How small can the actinium atom be?

The actinium atom has 89 electrons and a fixed nucleus, with H = Σᵢ(−½∇ᵢ² − 89/rᵢ) + W (continuum, nonrelativistic, atomic units), where W sums 1/rᵢⱼ over 3916 pairs. What do bounds on energies prove about ⟨Σrᵢ⟩, ⟨Σrᵢ²⟩ and ⟨Σ1/rᵢ²⟩ in an exact ground state, of energy E?

Bounds are rounded outwards (lower ones down, upper ones up), as are the two percentages that pin ⟨Σ1/rᵢ²⟩. The gap and percentages come from the printed numbers.

The Hartree–Fock determinant [Rn] 6d² 7s ⁴F gives E ≤ −23722. So for an observable A and any number t, a lower bound L on H + tA gives, in the ground state, t⟨A⟩ ≥ L − E ≥ L + 23722. Smearing the 89 electrons to Gaussians of width s lowers their repulsion, and their difference from a screening charge (charges q shaped like exp(−r²/a²)) has a positive Coulomb energy. Dropping that square gives Onsager's inequality W ≥ Σᵢu(rᵢ) − D, with u(r) = maxₛ[Σq erf(r/√(a² + s²))/r − 1/(√(2π)s)] and D = ΣΣqq′/√(π(a² + a′²)). That leaves independent electrons, whose lowest levels we add up. At t = 0, (q, a) = (4.1, 0.025), (15.9, 0.093), (38.7, 0.29), (28.4, 1) gives D ≤ 9223.41 (the unrounded sum of self-energies near 268, 1084, 2060, 322 and cross terms near 764, 615, 131, 2280, 507, 1191). At a few radii, with one term for each Gaussian and the smeared electron's self-energy last, adding the terms as rounded:

r | best s | u(r) | screened charge 89 − ru
0.01 | 0.012 | 160 + 191 + 150 + 32 − 33 = 500 | 84.0
0.03 | 0.017 | 115 + 184 + 150 + 32 − 23 = 458 | 75.3
0.1 | 0.036 | 40.9 + 134.2 + 143.8 + 31.9 − 11.1 = 339.7 | 55.0
0.3 | 0.085 | 13.7 + 53.0 + 108.3 + 31.0 − 4.7 = 201.3 | 28.6
1 | 0.31 | 4.10 + 15.90 + 38.67 + 23.38 − 1.29 = 80.76 | 8.2
3 | 1.2 | 1.37 + 5.30 + 12.89 + 9.40 − 0.33 = 28.63 | 3.1
10 | 4.2 | 0.410 + 1.589 + 3.867 + 2.837 − 0.095 = 8.608 | 2.9

Lower bounds on the filled levels of −½∇² − 89/r + u are 1s² −3475.57, 2s² −603.26, 2p⁶ −584.72, 3s² −151.58, 3p⁶ −142.15, 3d¹⁰ −124.17, 4s² −38.04, 4p⁶ −33.67, 4d¹⁰ −25.42, 4f¹⁴ −13.97, 5s² −8.49, 5p⁶ −6.78, 5d¹⁰ −3.79, 6s² −1.47, 6p⁶ −1.06, 6d³ −0.54, so E ≥ −14898.10 − 9223.41 ≥ −24122. That gap, 400 or 1.7% of the upper bound's size, gets divided by t, so t can't be small, while a large t distorts the atom.

The virial theorem puts the kinetic energy at T ≤ 24122. Hardy's inequality gives ⟨Σ1/rᵢ²⟩ ≤ 8T ≤ 192976. Filling oscillator shells, 2 × 1.5 + 6 × 2.5 + 12 × 3.5 + 20 × 4.5 + 30 × 5.5 + 19 × 6.5 = 438.5, gives ⟨Σrᵢ²⟩ ≥ 438.5²/2T ≥ 3. Filling hydrogenic ones gives ⟨Σ1/rᵢ⟩ ≤ 2√((2/2 + 8/8 + 18/18 + 32/32 + 29/50)T) ≤ 665, so ⟨Σrᵢ⟩ ≥ 89²/665 ≥ 11.9. Adding tA to the one-electron potential, and refitting the screening, gives, around the best t:

A | t | L | ⟨A⟩
Σ1/rᵢ² | −0.02 | −25045 | ≤ 66150
Σ1/rᵢ² | −0.05 | −26847 | ≤ 62500
Σ1/rᵢ² | −0.1 | −32749 | ≤ 90270
Σ1/rᵢ² | 0.03 | −22995 | ≥ 24233
Σ1/rᵢ² | 0.07 | −21806 | ≥ 27371
Σ1/rᵢ² | 0.15 | −20054 | ≥ 24453
Σrᵢ | 50 | −22273 | ≥ 28.9
Σrᵢ | 100 | −20717 | ≥ 30.0
Σrᵢ | 200 | −17935 | ≥ 28.9
Σrᵢ² | 30 | −23380 | ≥ 11
Σrᵢ² | 70 | −22703 | ≥ 14
Σrᵢ² | 150 | −21627 | ≥ 13

With the term 70r², (q, a) = (2.6, 0.02), (10, 0.065), (25.5, 0.18), (50.8, 0.45) gives D ≤ 11433.10 and, per electron, the lower bounds 1s² −3434.79, 2s² −564.09, 2p⁶ −545.29, 3s² −115.22, 3p⁶ −105.68, 3d¹⁰ −87.24, 4s² −2.36, 4p⁶ 2.05, 4d¹⁰ 10.38, 4f¹⁴ 21.74, 5s² 38.82, 5p⁶ 41.04, 5d¹⁰ 45.04, 5f¹¹ 49.73, so H + tA ≥ −11269.37 − 11433.10 ≥ −22703. Hence ⟨Σrᵢ²⟩ ≥ (−22703 + 23722)/70 ≥ 14. Compared with t = 0, this filling has 11 more in 5f, with 2 fewer in 6s, 6 fewer in 6p and 3 fewer in 6d.

With the term 100r, (q, a) = (2.5, 0.019), (9.4, 0.063), (26.8, 0.17), (50.4, 0.44) gives D ≤ 11848.92 and, per electron, the lower bounds 1s² −3420.22, 2s² −546.92, 2p⁶ −528.86, 3s² −93.01, 3p⁶ −83.88, 3d¹⁰ −66.37, 4s² 26.59, 4p⁶ 30.86, 4d¹⁰ 38.82, 4f¹⁴ 49.40, 5s² 72.03, 5p⁶ 74.16, 5d¹⁰ 77.96, 5f¹¹ 82.38, so H + tA ≥ −8867.50 − 11848.92 ≥ −20717. Hence ⟨Σrᵢ⟩ ≥ (−20717 + 23722)/100 ≥ 30.0.

The term −0.05/r² lowers the effective l of s states to √(¼ − 0.1) − ½ = −0.11. Then (q, a) = (3.7, 0.021), (16, 0.086), (39.3, 0.29), (27.5, 0.97) gives D ≤ 9380.61 and, per electron, the lower bounds 1s² −4519.79, 2s² −707.07, 2p⁶ −608.36, 3s² −174.88, 3p⁶ −147.35, 3d¹⁰ −126.06, 4s² −44.02, 4p⁶ −34.80, 4d¹⁰ −25.71, 4f¹⁴ −14.05, 5s² −10.08, 5p⁶ −7.14, 5d¹⁰ −3.97, 6s² −1.97, 6p⁶ −1.33, 6d³ −0.74, so H + tA ≥ −17465.82 − 9380.61 ≥ −26847. Hence ⟨Σ1/rᵢ²⟩ ≤ (−26847 + 23722)/(−0.05) ≤ 62500.

For comparison, per electron in the determinant's (not canonical) orbitals:

subshell | ⟨1/r²⟩ | ⟨r⟩ | ⟨r²⟩
1s | 15677 | 0.0170 | 0.000386
2s | 1773 | 0.0712 | 0.00593
2p | 593 | 0.0601 | 0.00436
3s | 413 | 0.178 | 0.0359
3p | 138 | 0.169 | 0.0328
3d | 81.0 | 0.146 | 0.0249
4s | 111 | 0.381 | 0.164
4p | 36.8 | 0.382 | 0.165
4d | 20.5 | 0.380 | 0.165
4f | 12.4 | 0.371 | 0.161
5s | 27.0 | 0.801 | 0.716
5p | 8.73 | 0.840 | 0.790
5d | 4.21 | 0.951 | 1.02
6s | 4.85 | 1.83 | 3.72
6p | 1.43 | 2.06 | 4.78
6d | 0.373 | 3.28 | 12.7
7s | 0.404 | 5.41 | 33.1
sum over all 89 | 41911 | 59.6 | 117

So ⟨Σ1/rᵢ²⟩, of which 1s supplies 75%, is pinned between 65% and 150% of the determinant's value. The bound on ⟨Σrᵢ⟩ reaches 50% (from T alone, 20%), and that on ⟨Σrᵢ²⟩, of which 7s supplies 28%, reaches 12% (from T alone, 2.6%). Neither gets an upper bound, since for t < 0 the energy is unbounded below.